Second-order bounds on the double occupancy of C5 in 2-chlorothiophene

2-Chlorothiophene, C₄H₃ClS, is the planar ring S–C(Cl)–CH–CH–CH, numbered 1 to 5 in that order, with Cl6 on C2. The ring atoms lie on a circle in the yz plane, with z pointing from its centre to S1 and numbers increasing from +z towards +y, and outside bonds are radial. It has S1–C2 = 1.73, C2–C3 = 1.39, C3–C4 = 1.42, C4–C5 = 1.38, C5–S1 = 1.72, C2–Cl6 = 1.72 and C–H = 1.09 Å. Ĥ is the Coulomb Hamiltonian of 8 π electrons (52 more are frozen) in 6 orbitals: π₁² π₂² π₃² π₄² of Hartree–Fock (RHF) in cc-pVDZ, and the 2 virtual π combinations closest to the STO-3G space. Its rounded integrals define a finite-basis problem, not the continuum one. Energies are in Eh, with totals counted from E(RHF) = −1010.219 Eh. The Fock levels are π₁ −0.560, π₂ −0.484 (60% on Cl6), π₃ −0.354 (53% on S1), π₄ −0.326 (32% on C5), π₅ 0.198 (32% on C2) and π₆ 0.341 (39% on C4). Percentages are uncertified weights of orbitals on atoms and, below, of vectors in excitations i → a of the RHF determinant (only the largest are listed).

ψ is the lowest of 105 ¹A′ states (in Cs), and A is the double occupancy of C5, n↑n↓ in its atomic π orbital. Operators are projected on these states. Atomic orbitals are the valence STO-3G functions, projected on the active orbitals and Löwdin-orthogonalized. Enclose ⟨A⟩ in ψ with a width quadratic in the error of the trial states φ: the normalized Møller–Plesset wavefunctions through a given order. A sharp floor under the second level may be used. Bounds are rounded outwards. Widths are taken from the printed bounds; other table entries, intermediate steps and diagnostics use unrounded values.

As exceptions, shares of the width and ratios quoted in the text come from the printed numbers. The bound s on the sine of φ's angle to ψ is rounded up.

On the ¹A′ states, verified factorizations give A₋ = 0 ≤ A ≤ A₊ = 1. The second ¹A′ level (56% π₃ → π₅), rounded down, is β = 0.242. A verified Cholesky factorization of Ĥ − β plus a rank-one term proves that only ψ lies below it (this step needs the whole matrix, and is not timed below). Let E and a be the means in φ, r = (Ĥ − E)φ, σ = ‖r‖ and f = (A − a)φ. By Temple and Eckart, the sine of φ's angle to ψ is at most s = σ/√(σ² + (β − E)²).

For x ⊥ φ, subtracting [Ĥ, |x⟩⟨φ| − |φ⟩⟨x|] from A leaves ⟨A⟩ unchanged since ψ is an eigenstate (the hypervirial theorem). In φ, the mean becomes a′ = a − 2⟨r, x⟩ and the spread ρ = ‖f − Kx‖, where K is Ĥ − E projected off φ. Splitting ψ along and across φ then puts ⟨A⟩ between a′ ∓ 2sρ + s²(A∓ − a′ ∓ 2σ‖x‖), and solving Kx ≈ f removes the term linear in s.

Order 4 has E = −0.0467 and σ = 0.01060, so s = 0.01060/√(0.01060² + 0.2887²) ≈ 0.0367. It has a = 0.23755, ‖f‖ = 0.4256 and ⟨r, f⟩ = 0.00125. On f, K has mean 0.54575 and root mean square 0.57194, so the best multiple is x = (0.54575/0.57194²) f = 1.67 f, with ρ = 0.4256×√(1 − (0.54575/0.57194)²) ≈ 0.127. With x minimizing ρ among m vectors f, Kf, …:
m | ms | ρ | ‖x‖ | a′ | 2sρ | lower | upper
0 | – | 0.426 | 0 | 0.23755 | 0.0312 | 0.206 | 0.270
1 | 0.7 | 0.127 | 0.710 | 0.23340 | 0.00934 | 0.223 | 0.244
2 | 2 | 0.0477 | 0.837 | 0.23294 | 0.00350 | 0.2291 | 0.2375
4 | 3 | 0.00959 | 0.876 | 0.23282 | 0.000703 | 0.2317 | 0.2346
8 | 4 | 0.000716 | 0.879 | 0.23279 | 5.25×10⁻⁵ | 0.2324 | 0.2340
16 | 6 | 2.83×10⁻⁶ | 0.879 | 0.23279 | 2.07×10⁻⁷ | 0.2324 | 0.2339

At m = 8 the bounds are 0.23279 − 5.25×10⁻⁵ − 0.00135×(0.233 + 0.019) and 0.23279 + 5.25×10⁻⁵ + 0.00135×(0.767 + 0.019). The two terms in ρ are then 6.6% of the width, against 98% at m = 0. The last x is 38% π₄ → π₅, 13% π₂ → π₅ and 12% π₄ → π₆, and its largest contributions to a′ − a are −0.0012 (π₄² → π₅²), −0.00054 (π₁ π₄ → π₅ π₆) and −0.00040 (π₂ π₄ → π₅ π₆).

Diagonalization gives 0.2327677, from which these errors are counted. Each row uses the first m within 15% of its best width (before clipping to A's range), and the last column divides its width by 0.0767, the distance from RHF's 0.3095 to the uncertified true 0.2328 (A₋ or A₊ marks a bound no better than that):
φ | dimension | σ | s | error of a | of the last a′ | width at m = 0 | m used | lower | upper | relative width
RHF | 1 | 0.189 | 0.615 | 0.077 | −0.0065 | 1.0 | 4 | A₋ | 0.70 | 9.1
order 1 | 45 | 0.0802 | 0.276 | 0.037 | −2.0×10⁻⁵ | 0.58 | 8 | 0.20 | 0.31 | 1.4
order 2 | 105 | 0.0397 | 0.138 | 0.019 | 0.00016 | 0.27 | 8 | 0.226 | 0.249 | 0.30
order 3 | 105 | 0.0205 | 0.0711 | 0.0097 | 7.3×10⁻⁵ | 0.13 | 8 | 0.2313 | 0.2371 | 0.076
order 4 | 105 | 0.0106 | 0.0367 | 0.0048 | 2.6×10⁻⁵ | 0.064 | 8 | 0.2324 | 0.2340 | 0.021
order 6 | 105 | 0.00269 | 0.00933 | 0.0010 | 2.3×10⁻⁶ | 0.017 | 16 | 0.232749 | 0.232838 | 0.0012
order 8 | 105 | 0.000618 | 0.00215 | 0.00015 | 1.5×10⁻⁷ | 0.0037 | 16 | 0.2327667 | 0.2327714 | 6.1×10⁻⁵

From order 1 to order 8, s falls 130-fold, the plain width 160-fold and the corrected one 23000-fold. The RHF value, 0.30951455, is first excluded by order 2, and order 8 proves that correlation in this space lowers ⟨A⟩ by 0.0767431 to 0.0767479.